Eight impenetrable particles of unequal masses

Point particles of masses 3, 1, 3, 1, 1, 1, 6 and 6 keep that order in a hard box of length 1. H = −Σ(1/mᵢ)∂ᵢ², and ψ vanishes at every contact, so this is a billiard in an 8-simplex. Bound its ground energy E, in units of π².

Bounds are rounded outwards (lower ones down, upper ones up). Percentages come from the printed bounds.

Equal masses m are free fermions with E = 204/m, and adding mass lowers E, so 34 ≤ E ≤ 204.

Let s₀, …, s₈ be the gaps. Their product φ is positive, and its local energy Hφ/φ, whose minimum is a lower bound (Barta), is 2/(3s₀s₁) + 2/(s₁s₂) + 2/(3s₂s₃) + 2/(s₃s₄) + 2/(s₄s₅) + 2/(s₅s₆) + 1/(3s₆s₇) + 1/(3s₇s₈). Apply AM–GM with the weights (5, 8, 3, 8, 6, 8, 2, 5)/45. The resulting monomial is least at s = (5, 13, 11, 11, 14, 14, 10, 7, 5)/90, so π²E ≥ 8×45³/(5¹⁰·6⁶·7⁷·8²⁴·9³·10¹⁰·11²²·12²·13¹³·14²⁸·15⁵·30⁵)^(1/45), or E ≥ 66.61.

Dropping the kinetic energy of every (k + 1)-th particle turns it into a wall that may stand anywhere. A block between walls costs e/length², and by Hölder the blocks together cost at least (Σ∛e)³. Unequal blocks are triangles and tetrahedra, certified by finite elements. Their e and all cube roots are rounded down.

k | frozen particles | blocks' masses and e | cost
1 | 1, 3, 5, 7 | (1) 1; (1) 1; (1) 1; (6) 1/6 | (1 + 1 + 1 + 0.550)³ ≥ 44.73
1 | 2, 4, 6, 8 | (3) 1/3; (3) 1/3; (1) 1; (6) 1/6 | (0.693 + 0.693 + 1 + 0.550)³ ≥ 25.30
2 | 1, 4, 7 | (1, 3) 3.111; (1, 1) 5; (6) 1/6 | (1.459 + 1.709 + 0.550)³ ≥ 51.39
2 | 2, 5, 8 | (3) 1/3; (3, 1) 3.111; (1, 6) 2.475 | (0.693 + 1.459 + 1.352)³ ≥ 43.02
2 | 3, 6 | (3, 1) 3.111; (1, 1) 5; (6, 6) 5/6 | (1.459 + 1.709 + 0.941)³ ≥ 69.37
3 | 1, 5 | (1, 3, 1) 10.83; (1, 6, 6) 5.220 | (2.212 + 1.734)³ ≥ 61.44
3 | 2, 6 | (3) 1/3; (3, 1, 1) 10.12; (6, 6) 5/6 | (0.693 + 2.163 + 0.941)³ ≥ 54.74
3 | 3, 7 | (3, 1) 3.111; (1, 1, 1) 14; (6) 1/6 | (1.459 + 2.410 + 0.550)³ ≥ 86.29
3 | 4, 8 | (3, 1, 3) 7.028; (1, 1, 6) 8.718 | (1.915 + 2.058)³ ≥ 62.71

Each particle moves in k of its k + 1 rows, so E ≥ 44.73 + 25.30 ≥ 70.03, E ≥ (51.39 + 43.02 + 69.37)/2 ≥ 81.89 and E ≥ (61.44 + 54.74 + 86.29 + 62.71)/3 ≥ 88.39. From above, try Πsᵃ, with a power a for each gap.

gap | adjacent Σ1/m | a | Σ(1/m)/(2a − 1) | mean s
s₀ | 1/3 | 1 | 1/3 | 3/34 = 0.088
s₁ | 1/3 + 1 = 4/3 | 3/2 | 2/3 | 4/34 = 0.118
s₂ | 1 + 1/3 = 4/3 | 3/2 | 2/3 | 4/34 = 0.118
s₃ | 1/3 + 1 = 4/3 | 3/2 | 2/3 | 4/34 = 0.118
s₄ | 1 + 1 = 2 | 7/4 | 4/5 | 4.5/34 = 0.132
s₅ | 1 + 1 = 2 | 7/4 | 4/5 | 4.5/34 = 0.132
s₆ | 1 + 1/6 = 7/6 | 3/2 | 7/12 | 4/34 = 0.118
s₇ | 1/6 + 1/6 = 1/3 | 1 | 1/3 | 3/34 = 0.088
s₈ | 1/6 | 1 | 1/6 | 3/34 = 0.088

With Σ(2a + 1) = 34 and the fourth column's sum, Dirichlet's integral gives π²E ≤ 33×32×(301/60)/4. A polynomial factor improves on it:

degree | terms | E ≤ | excess over 88.39 | time
0 | 1 | 134.2 | 52% | 6 ms
1 | 9 | 129.2 | 46% | 6 ms
2 | 45 | 121.1 | 37% | 9 ms
3 | 165 | 117.2 | 33% | 40 ms

So 88.39 ≤ E ≤ 117.2, where the lower bound is that of k = 3. The last trial state has the mean gaps (0.080, 0.122, 0.122, 0.124, 0.142, 0.142, 0.119, 0.081, 0.068).